Lowest subband of a wire of L-shaped section with 450 meV barriers

In this cross-section the outer rectangles reach to infinity. The inner columns are 8 and 6 nm wide, and the inner rows, from the top, 3 and 8 nm high.

  1    2    3    4
  5   [6]   7    8
  9  [10] [11]  12
 13   14   15   16

Brackets mark the well material, with V = 0 and effective mass m = 0.025. Elsewhere V = 450 meV and m = 0.067. Bound the lowest level E of −∇·c∇ + V in the plane, where c = (38.1/m) meV·nm². Where is the coarse lower bound's slack?

Bounds are rounded outwards (lower ones down, upper ones up). Gaps come from the printed bounds.

In meV and nm, c = 1524 in the well and 568.7 outside. Motion along any one column or row costs at least that line's one-dimensional lowest level ε.

line | well widths | ε ≥
column 1, 5, 9, 13 | no well | 450
column 2, 6, 10, 14 | 11 nm | 53.4
column 3, 7, 11, 15 | 8 nm | 80.3
column 4, 8, 12, 16 | no well | 450
row 1, 2, 3, 4 | no well | 450
row 5, 6, 7, 8 | 8 nm | 80.3
row 9, 10, 11, 12 | 14 nm | 38.2
row 13, 14, 15, 16 | no well | 450

With ε as the potential along the other axis, and the smaller c throughout, the adiabatic bound is E ≥ 82.5 by columns and 75.1 by rows. Hard walls around a 14×8 nm rectangle give E ≤ 1524×65π²/3136 ≤ 311.8, already a bound state.

Hersch's method gives each shared border its own number p, and adds p∫ψ² over that border to the energy on one side and −p∫ψ² on the other, which changes nothing in total. Each rectangle then separates into intervals with these Robin coefficients at their ends (c∂ψ/∂n + pψ = 0), and E is at least the lowest rectangle's level. The table gives each interval's two coefficients and its ground state, with rounded constants and coordinates measured within the rectangle, and adds up the exact levels, each rounded down.

rectangle | x ends: ground state | y ends: ground state | level ≥
1 | (open, −320): exp(0.563x) | (−310, open): exp(−0.545y) | 450 − 180.1 − 169.0 = 100.9
2 | (320, 314): sin(0.277x + 0.46) | (−472, open): exp(−0.830y) | 450 + 43.7 − 391.8 = 101.9
3 | (−314, 144): cosh(0.553(6−x) + 0.49) | (−316, open): exp(−0.556y) | 450 − 173.8 − 175.6 = 100.6
4 | (−144, open): exp(−0.253x) | (−420, open): exp(−0.739y) | 450 − 36.5 − 310.3 = 103.2
5 | (open, −470): exp(0.827x) | (−52, 310): sin(0.262(3−y) + 0.45) | 450 − 388.5 + 39.1 = 100.6
6 | (470, 234): sin(0.204x + 0.58) | (−174, 472): sin(0.158(3−y) + 0.47) | 63.4 + 37.9 = 101.3
7 | (−234, 194): cosh(0.412(6−x) + 1.2) | (−378, 316): cosh(0.667(3−y) + 1.2) | 450 − 96.6 − 253.0 = 100.4
8 | (−194, open): exp(−0.341x) | (−400, 420): sinh(0.703(3−y) + 1.8) | 450 − 66.2 − 281.0 = 102.8
9 | (open, −460): exp(0.809x) | (316, 52): sin(0.205y + 0.35) | 450 − 372.2 + 23.8 = 101.6
10 | (460, 82): sin(0.170x + 0.51) | (456, 174): sin(0.192y + 0.57) | 44.2 + 56.2 = 100.4
11 | (−82, 474): sin(0.130(6−x) + 0.40) | (456, 378): cos(0.222y − 0.93) | 25.9 + 74.9 = 100.8
12 | (−474, open): exp(−0.834x) | (324, 400): sin(0.286(8−y) + 0.39) | 450 − 395.1 + 46.5 = 101.4
13 | (open, −314): exp(0.552x) | (open, −316): exp(0.556y) | 450 − 173.4 − 175.6 = 101.0
14 | (314, 16): sin(0.177x + 0.31) | (open, −456): exp(0.802y) | 450 + 17.8 − 365.7 = 102.1
15 | (−16, 306): sin(0.182(6−x) + 0.33) | (open, −456): exp(0.802y) | 450 + 18.8 − 365.7 = 103.1
16 | (−306, open): exp(−0.538x) | (open, −324): exp(0.570y) | 450 − 164.7 − 184.7 = 100.6

Hence E ≥ 100.4, set by rectangles 7 and 10. Subdividing tightens this. Each row below uses the optimal p on its grid for the lower bound, and Rayleigh–Ritz with piecewise biquadratic functions for the upper one. Those end in exponential tails.

parts per inner side | per open side | numbers p | lower | upper | gap/upper | time
1 | 1 | 24 | 100.7 | 102.9 | 2.1% | 9 ms
2 | 2 | 112 | 101.60 | 102.48 | 0.86% | 20 ms
4 | 4 | 480 | 101.98 | 102.26 | 0.27% | 50 ms
8 | 8 | 1984 | 102.121 | 102.194 | 0.071% | 0.2 s
16 | 17 | 8580 | 102.164 | 102.187 | 0.023% | 0.9 s

Against 102.187, the adiabatic 82.5 is 19% too low, Hersch's 100.4 is 1.7% too low, and the hard-wall value is 3.05 times as high.

With undivided rectangles, the best p makes all 16 levels equal, and their Lagrange multipliers act as probabilities. On the best trial state the 16 inequalities have a total slack of 102.187 − 100.7 ≈ 1.5. The shares, uncertified, are:

rectangle | multiplier | trial probability | slack
10 | 52.7% | 53.8% | 13.9%
11 | 27.6% | 27.1% | 11.3%
6 | 11.9% | 11.2% | 12.9%
7 | 1.5% | 1.7% | 50.1%
14 | 1.5% | 1.6% | 1.1%
9 | 1.3% | 1.4% | 1.1%
2 | 1.2% | 1.1% | 2.4%
15 | 1.0% | 0.9% | 0.4%
12 | 0.8% | 0.8% | 1.9%
3 | <0.1% | 0.1% | 1.0%
13, 1 (each) | <0.1% | <0.1% | 0.7%
8 | <0.1% | <0.1% | 1.7%
16 | <0.1% | <0.1% | 0.6%
the other two together | 0.3% | 0.3% | 0.2%
sum as rounded | 99.8% | 100.0% | 100.0%